Lowest level of a polyomino of 19 squares with free and attractive walls

· A · · · ·
· B C D · ·
E F G H I J
K L M N O ·
P Q R S · ·

In the union of these 19 unit squares, a particle has the energy ∫|∇ψ|² + ∮αψ², so that ∂ψ/∂n + αψ = 0 on the boundary. Here α = −1 along the right of A; and α = 0 (free, or Neumann) on every other wall. Bound the lowest eigenvalue λ, in the continuum. How does λ respond to a change of one wall?

Bounds are rounded outwards (lower ones down, upper ones up). Gaps come from the printed bounds.

A constant ψ gives λ ≤ (−1×1)/19 = −1/19. Along a straight run of squares, the energy per unit probability is at least the lowest level of an interval with the same length and end coefficients.

direction | runs | length | α at the ends | level ≥
along x | A | 1 | −1, 0 | −1.440
along x | BCD | 3 | 0, 0 | 0
along x | EFGHIJ | 6 | 0, 0 | 0
along x | KLMNO | 5 | 0, 0 | 0
along x | PQRS | 4 | 0, 0 | 0
along y | ABFLQ | 5 | 0, 0 | 0
along y | CGMR, DHNS | 4 | 0, 0 | 0
along y | EKP | 3 | 0, 0 | 0
along y | IO | 2 | 0, 0 | 0
along y | J | 1 | 0, 0 | 0

No square's two runs are cheaper than A's, so slicing gives λ ≥ −1.44.

From above, try a piecewise bilinear ψ with these corner values:

 · 10 20  ·  ·  ·  ·
 ·  9  9  3  2  ·  ·
 2  4  4  3  2  1  1
 2  2  2  2  1  1  1
 1  1  1  1  1  1  ·
 1  1  1  1  1  ·  ·

Summed over A to S, ∫|∇ψ|² = (466 + 150 + 136 + 6 + 16 + 24 + 16 + 12 + 4 + 0 + 6 + 6 + 6 + 4 + 0 + 0 + 0 + 0 + 0)/6 = 142 and ∫ψ² = (5392 + 1596 + 874 + 228 + 232 + 336 + 280 + 150 + 58 + 36 + 84 + 84 + 84 + 58 + 36 + 36 + 36 + 36 + 36)/36 = 806/3. The integral of ψ² is 661/3 where α = −1. So λ ≤ −235/806 ≤ −0.2915.

Hersch's method gives each shared edge its own number p, and adds p∫ψ² over that edge to the energy on one side and −p∫ψ² on the other, which changes nothing in total. Each square then separates into intervals with these Robin coefficients at their ends (α at walls), and λ is at least the lowest square's level. The table gives each interval's two coefficients and its ground state, with rounded constants and coordinates measured within the square, and adds up the exact levels, each rounded down.

square | x ends: ground state | y ends: ground state | level ≥
A | (0, −1): cosh(1.20x) | (1.18, 0): cos(0.913(1−y)) | −1.440 + 0.832 = −0.608
B | (0, 1.07): cos(0.882x) | (1.23, −1.18): sinh(1.17y + 1.9) | 0.777 − 1.381 = −0.604
C | (−1.07, 0.78): cosh(1.11(1−x) + 0.87) | (0.84, 0): cos(0.806(1−y)) | −1.236 + 0.649 = −0.587
D | (−0.78, 0): cosh(1.02(1−x)) | (0.5, 0): cos(0.653(1−y)) | −1.032 + 0.426 = −0.606
E | (0, −0.84): cosh(1.07x) | (0.66, 0): cos(0.733(1−y)) | −1.137 + 0.537 = −0.600
F | (0.84, 0.34): cos(1.01x − 0.69) | (0.8, −1.23): cosh(1.27y + 0.74) | 1.029 − 1.626 = −0.597
G | (−0.34, 0.67): sin(0.303(1−x) + 0.43) | (0.86, −0.84): sinh(0.835y + 2.1) | 0.092 − 0.698 = −0.606
H | (−0.67, 0.8): sinh(0.624(1−x) + 1.0) | (0.58, −0.5): sinh(0.452y + 1.0) | −0.390 − 0.205 = −0.595
I | (−0.8, 0.5): cosh(0.880(1−x) + 0.65) | (0.18, 0): cos(0.412(1−y)) | −0.774 + 0.169 = −0.605
J | (−0.5, 0): cosh(0.772(1−x)) | (0, 0): 1 | −0.596
K | (0, −0.09): cosh(0.305x) | (0.51, −0.66): cosh(0.715y + 0.89) | −0.093 − 0.512 = −0.605
L | (0.09, 0.05): cos(0.371x − 0.24) | (0.56, −0.8): cosh(0.863y + 0.77) | 0.137 − 0.745 = −0.608
M | (−0.05, 0.37): cos(0.521x + 0.096) | (0.54, −0.86): cosh(0.934y + 0.66) | 0.271 − 0.873 = −0.602
N | (−0.37, 0.36): cosh(0.379(1−x) + 1.8) | (0.38, −0.58): cosh(0.670y + 0.64) | −0.144 − 0.450 = −0.594
O | (−0.36, 0): cosh(0.638(1−x)) | (0, −0.18): cosh(0.437y) | −0.408 − 0.192 = −0.600
P | (0, 0.01): cos(0.0998x) | (0, −0.51): cosh(0.781y) | 0.009 − 0.610 = −0.601
Q | (−0.01, 0.09): cos(0.278x + 0.036) | (0, −0.56): cosh(0.826y) | 0.077 − 0.682 = −0.605
R | (−0.09, 0.16): cos(0.233x + 0.37) | (0, −0.54): cosh(0.808y) | 0.054 − 0.653 = −0.599
S | (−0.16, 0): cosh(0.411(1−x)) | (0, −0.38): cosh(0.658y) | −0.169 − 0.434 = −0.603

Hence λ ≥ −0.608, set by A and L. Subdividing tightens this. Each row below uses the optimal p on its grid for the lower bound, and Rayleigh–Ritz with piecewise biquadratic functions for the upper one. Graded parts grow as 1:3:5:… from both ends.

parts per side | numbers p | functions | lower | upper | gap/(−upper) | time
1 | 27 | 99 | −0.606 | −0.486 | 25% | 10 ms
2 equal | 130 | 349 | −0.556 | −0.503 | 11% | 20 ms
4 graded | 564 | 1305 | −0.527 | −0.512 | 2.9% | 60 ms
8 graded | 2344 | 5041 | −0.5180 | −0.5142 | 0.74% | 0.2 s
16 graded | 9552 | 19809 | −0.51550 | −0.51453 | 0.19% | 1.3 s

With a single wall changed, the same two methods give these enclosures of λ, for six of the 14 walls.

wall | α | lower | upper
right of O | 0 → ∞ | −0.5153 | −0.5135
top of A | 0 → ∞ | 0.01846 | 0.01849
left of AB | 0 → ∞ | 0.0669 | 0.0690
top of E | 0 → ∞ | −0.4925 | −0.4878
bottom of J | 0 → ∞ | −0.5156 | −0.5138
top of CD | 0 → ∞ | −0.234 | −0.187